A ground-state bootstrap for the cluster chain in a symmetry-breaking field

Each site n ∈ ℤ has a spin ½, with Pauli matrices Xₙ, Yₙ, Zₙ, and

H = Σₙ [−XₙZₙ₊₁Xₙ₊₂ − Xₙ − Zₙ].

Without a trial state, bound ⟨XₙXₙ₊₁⟩ and the energy per site, e, in every translation-invariant ground state.

Bounds are rounded outwards (lower ones down, upper ones up). Widths and percentages come from the printed bounds.

A ground state is stationary and no local operator A can lower its energy, so ⟨[H, A]⟩ = 0 and ⟨A†[H, A]⟩ ≥ 0. Here

[H, Xₙ] = 2i(−Yₙ − Xₙ₋₁YₙXₙ₊₁),
[H, Yₙ] = 2i(Xₙ − Zₙ − Xₙ₋₂Zₙ₋₁Zₙ + Xₙ₋₁XₙXₙ₊₁ − ZₙZₙ₊₁Xₙ₊₂),
[H, Zₙ] = 2i(Yₙ + Xₙ₋₂Zₙ₋₁Yₙ + YₙZₙ₊₁Xₙ₊₂).

A semidefinite program over locally translation-invariant density matrices on four spins gives only ⟨XₙXₙ₊₁⟩ ≥ −1. Each line adds one equation, or the real part of one inequality, rescaled and with its strings translated to the origin. It was picked for its gain and brevity, from up to 12 violated ones tried at that step. Its value at the previous optimum and the program's new bound follow. Any last steps that gained almost nothing are left out.
- A = X₁Y₂: ⟨2X₁X₂ − X₁Z₂ − Y₁Y₂ − X₁Z₂Z₃X₄⟩ = 0 (was −2.00), and now ⟨XₙXₙ₊₁⟩ ≥ −0.604.
- A = 2X₂ + iY₂ − X₁Z₂: ⟨3Z₁ + 2X₁X₂ + X₁Z₂ + Y₁Y₂ − 2X₁X₃ + 4X₁Z₂X₃ − X₁Z₃X₄ + X₁Z₂Z₃X₄⟩ ≥ 2 (was −2.84), and now ⟨XₙXₙ₊₁⟩ ≥ −0.392.
- A = X₁Y₂X₃: ⟨X₁ + X₁X₂X₃ − X₁Y₂Y₃ − X₁Z₂X₃ − Y₁Y₂X₃⟩ = 0 (was −0.67), and now ⟨XₙXₙ₊₁⟩ ≥ −0.341.
- A = 2X₁ + 2iY₁ − Z₁: ⟨7X₁ + 10Z₁ − 4X₁Z₂ − 4Z₁X₂ − 8X₁X₃ + 2X₁X₂X₃ + 18X₁Z₂X₃ + 2X₁Z₂Z₃ + 2Z₁Z₂X₃⟩ ≥ 12 (was 11.17), and now ⟨XₙXₙ₊₁⟩ ≥ −0.318.

Starting afresh from ⟨XₙXₙ₊₁⟩ ≤ 1:
- A = X₁Y₂: ⟨2X₁X₂ − X₁Z₂ − Y₁Y₂ − X₁Z₂Z₃X₄⟩ = 0 (was 2.00), and now ⟨XₙXₙ₊₁⟩ ≤ 0.626.
- A = Y₁Z₂: ⟨X₁Z₂ + Y₁Y₂ − Z₁Z₂ − Z₁X₃ − X₁Z₂Z₃Z₄ + Y₁Y₂Z₃X₄⟩ = 0 (was 1.40), and now ⟨XₙXₙ₊₁⟩ ≤ 0.562.
- A = X₁Z₂Y₃X₄: ⟨Z₁X₂ − X₁Y₂Y₃X₄ − X₁Z₂X₃X₄ + X₁Z₂Y₃Y₄ + X₁Z₂Z₃X₄ + Y₁Z₂Y₃X₄⟩ = 0 (was 1.69), and now ⟨XₙXₙ₊₁⟩ ≤ 0.535.

Starting afresh from e ≤ 1.906:
- A = 2X₁Y₂ + 2iY₁Y₂ − Y₁Z₂: ⟨18X₁ + 21Z₁ − 4X₁X₂ − 16Z₁X₂ − 8Z₁Z₂ + 19X₁Z₂X₃ + 4Y₁Y₂X₃ + 4Z₁Z₃X₄ − 4X₁Z₂X₃X₄ − 8Z₁X₂Z₃X₄⟩ ≥ 12 (was −57.06), and now e ≤ 0.238.
- A = 2X₂ + 2iY₂ + iZ₁Y₂: ⟨6X₁ + 5Z₁ + 4Z₁X₂ + 4Z₁Z₂ − 4X₁X₃ + 19X₁Z₂X₃ + 4Z₁X₂Z₃X₄⟩ ≥ 8 (was −8.38), and now e ≤ −0.173.
- A = Y₁X₂ + 2iZ₁X₂ − Z₁Y₂: ⟨9X₁ + 9Z₁ − 12X₁Z₂ + 2X₁Y₂Y₃ + 9X₁Z₂X₃ + 2X₁Z₂Z₄ − 4X₁Z₂X₃Z₄⟩ ≥ 8 (was 3.20), and now e ≤ −0.383.

The state may be averaged over complex conjugation and over the Pauli strings that commute with H, which settles many equations. With the remaining ones that fit the window (for single strings A within it), and the inequalities of all A on k adjacent spins, the bounds are as follows. Widths are those of e, relative to the estimate |e| ≈ 1.89485 from the trial state below.

spins | k | equations | ⟨XₙXₙ₊₁⟩ | e | width / |e| | time
3 | 1 | 2 | −0.442 to 0.637 | −1.917 to −0.003 | 101% | 0.04 s
4 | 2 | 8 | 0.131 to 0.498 | −1.906 to −1.407 | 26% | 0.1 s
5 | 3 | 36 | 0.4536 to 0.469 | −1.895741 to −1.8919 | 0.20% | 2 s
6 | 3 | 152 | 0.4549 to 0.4612 | −1.895741 to −1.8937 | 0.11% | 32 s

A matrix-product state of bond dimension 16 has ⟨XₙXₙ₊₁⟩ = 0.4595 and proves e ≤ −1.89485. On five spins:

conditions | ⟨XₙXₙ₊₁⟩
equations only | −0.468 to 0.474
equations, k = 1 | −0.190 to 0.470
equations, k = 2 | 0.232 to 0.470
equations, k = 3 | 0.4536 to 0.469
e ≤ −1.89485 only | 0.424 to 0.485
equations, k = 3, e ≤ −1.89485 | 0.4536 to 0.4602

The interval from commutators, of width 0.0154, is 4.0 times narrower than the one from the trial energy, of width 0.061. On five spins positivity alone gives e ≥ −1.895762, and commutators raise that to −1.895741, closing about 2% of its gap to −1.89485. Without a trial state, the best bounds are 0.4549 ≤ ⟨XₙXₙ₊₁⟩ ≤ 0.4612 and −1.895741 ≤ e ≤ −1.8937. They come from the first table's row for six spins. The programs' certificates are not printed.